Band bottom of a tetragonal array of quantum dots with space group P4̄2₁c

A particle in the infinite continuum has H = −∇²/(4π²) + V. The cell is spanned by perpendicular vectors of lengths 1, 1 and 1.5. With centres in fractional coordinates, V = −10 in balls of radius 0.14 centred at (0.2, 1/4, 0.2), (1/4, 0.3, 0.7), (1/4, 0.8, 0.8), (0.3, 3/4, 0.3), (0.7, 1/4, 0.3), (3/4, 0.2, 0.8), (3/4, 0.7, 0.7) and (0.8, 3/4, 0.2); and V = 0 elsewhere. Bound its least energy E₀.

Bounds are rounded outwards (lower ones down, upper ones up), and each term in a sum's upper bound is rounded up. Percentage widths come from the printed numbers.

The balls fill f = 8×(4π/3)×0.14³/1.5 ≈ 0.061302 of the cell. So ⟨V⟩ ≈ −0.61302, its variance is σ² ≈ 5.754, and −10 ≤ E₀ ≤ −0.61. Wave vectors are listed in the reciprocal basis, so exp(2πi G·r) is periodic for integers G = (h, j, l), and |G|² = h² + j² + (4/9)l². The ground state is periodic, and every wave but the constant has kinetic energy t = |G|² ≥ 4/9. Temple's bound fails, since 4/9 − 10 doesn't exceed ⟨V⟩. Capping all those t at 4/9 lowers H to 4/9 + V minus 4/9 times the projector on the constant. So E is a lower bound if 4/9 + V − E is positive, with harmonic mean at least 4/9. At E = −9.59 that mean is 1/(0.061302/(4/9 − 0.41) + 0.938698/(4/9 + 9.59)) ≈ 0.534.

The Fourier coefficients are V(G) = V f F S, where F = 3(sin x − x cos x)/x³ at x = 2π|G| × radius, and S is the mean of exp(−2πi G·r) over the centres. Let w sum |V(G)|² over a set of equivalent G, so that by Parseval the w total σ². Among the first shells, it vanishes for (0, 0, 1), (1, 0, 0), (1, 1, 0) and (1, 1, 1). Off the constant, H ≥ t − 10, so by the Schur complement any E below −86/9 with Σ w/(t − 10 − E) ≤ ⟨V⟩ − E is a lower bound. Try E = −9.56, with F and w calculated from unrounded values:

G | count | t | x | F | S | w | w/(t − 0.44) ≤
(1, 0, 1) | 8 | 13/9 | 1.06 | 0.893 | 0.048 | 0.00546 | 0.006
(0, 0, 2) | 2 | 16/9 | 1.17 | 0.869 | −0.809 | 0.3715 | 0.278
(1, 0, 2) | 8 | 25/9 | 1.47 | 0.801 | −0.091i | 0.0159 | 0.007
(1, 1, 2) | 8 | 34/9 | 1.71 | 0.737 | 0.559i | 0.5097 | 0.153

The remaining 4.85, or 84% of σ², has t ≥ 4 and adds at most 1.363. The total, 1.807, is under ⟨V⟩ − E ≥ 8.946, so E₀ ≥ −9.56, which beats −9.59.

In real space, cut out a ball of radius 0.261 around each dot, with a free (Neumann) wall, which can only lower the energy. These don't overlap, and H ≥ 0 between them. At E = −3.96 the radial solution sin(qr)/r has q ≈ 15.442, no node, and u′/u ≈ −17.51 at r = 0.14. The outer solution, with decay rate 12.50 and no slope at the wall, has the lower value −17.55 there. Joined, they make a positive u with Hu ≥ Eu, so E₀ ≥ −3.96, which is better than −9.56.

Now keep all waves below t = Λ, and write [g] for a function's matrix in them. Schur's bound subtracts ([V²] − [V]²)/(Λ − 10 − E) from [V]. Capping the kinetic energy at Λ replaces [V] by [1/(Λ + V − E)]⁻¹ − Λ + E, since a positive g is at least [1/g]⁻¹. Either way, E is a lower bound if t plus that matrix has no eigenvalue below E.

waves | Λ | Ritz (upper) | Schur | capped | width/(⟨V⟩ − E₀) | time
1 | 4/9 | −0.61 | −10.16 | −9.59 | 296% | 5 ms
17 | 2 | −0.81 | −9.67 | −8.19 | 243% | 6 ms
45 | 4 | −1.23 | −8.99 | −6.62 | 177% | 10 ms
145 | 76/9 | −2.40 | −6.68 | −4.79 | 79% | 65 ms
375 | 16 | −3.34 | −4.60 | −4.05 | 23% | 0.6 s
1009 | 265/9 | −3.65 | −3.88 | −3.84 | 6.3% | 9.8 s

So −3.84 ≤ E₀ ≤ −3.65. The table's percentages take ⟨V⟩ − E₀ as 3.03698. From 145 waves on, the width falls about as Λ^−2.0. The Ritz state has kinetic energy 3.7, and 73% of its weight in the balls, which fill 6.1%.

Second-order perturbation theory has Σw/t ≈ 0.004 + 0.209 + 0.006 + 0.135, plus at most 1.213. Its energy, in [−2.19, −0.96], is provably too high.

At other strengths:

V scaled by | ⟨V⟩ | capped, one wave | E₀ from 375 waves
−1 | 0.61 | 0.02 | [0.231, 0.254]
0.25 | −0.15 | −2.09 | [−0.244, −0.229]
1 | −0.61 | −9.59 | [−4.05, −3.34]
4 | −2.45 | −39.59 | [−32.5, −27.7]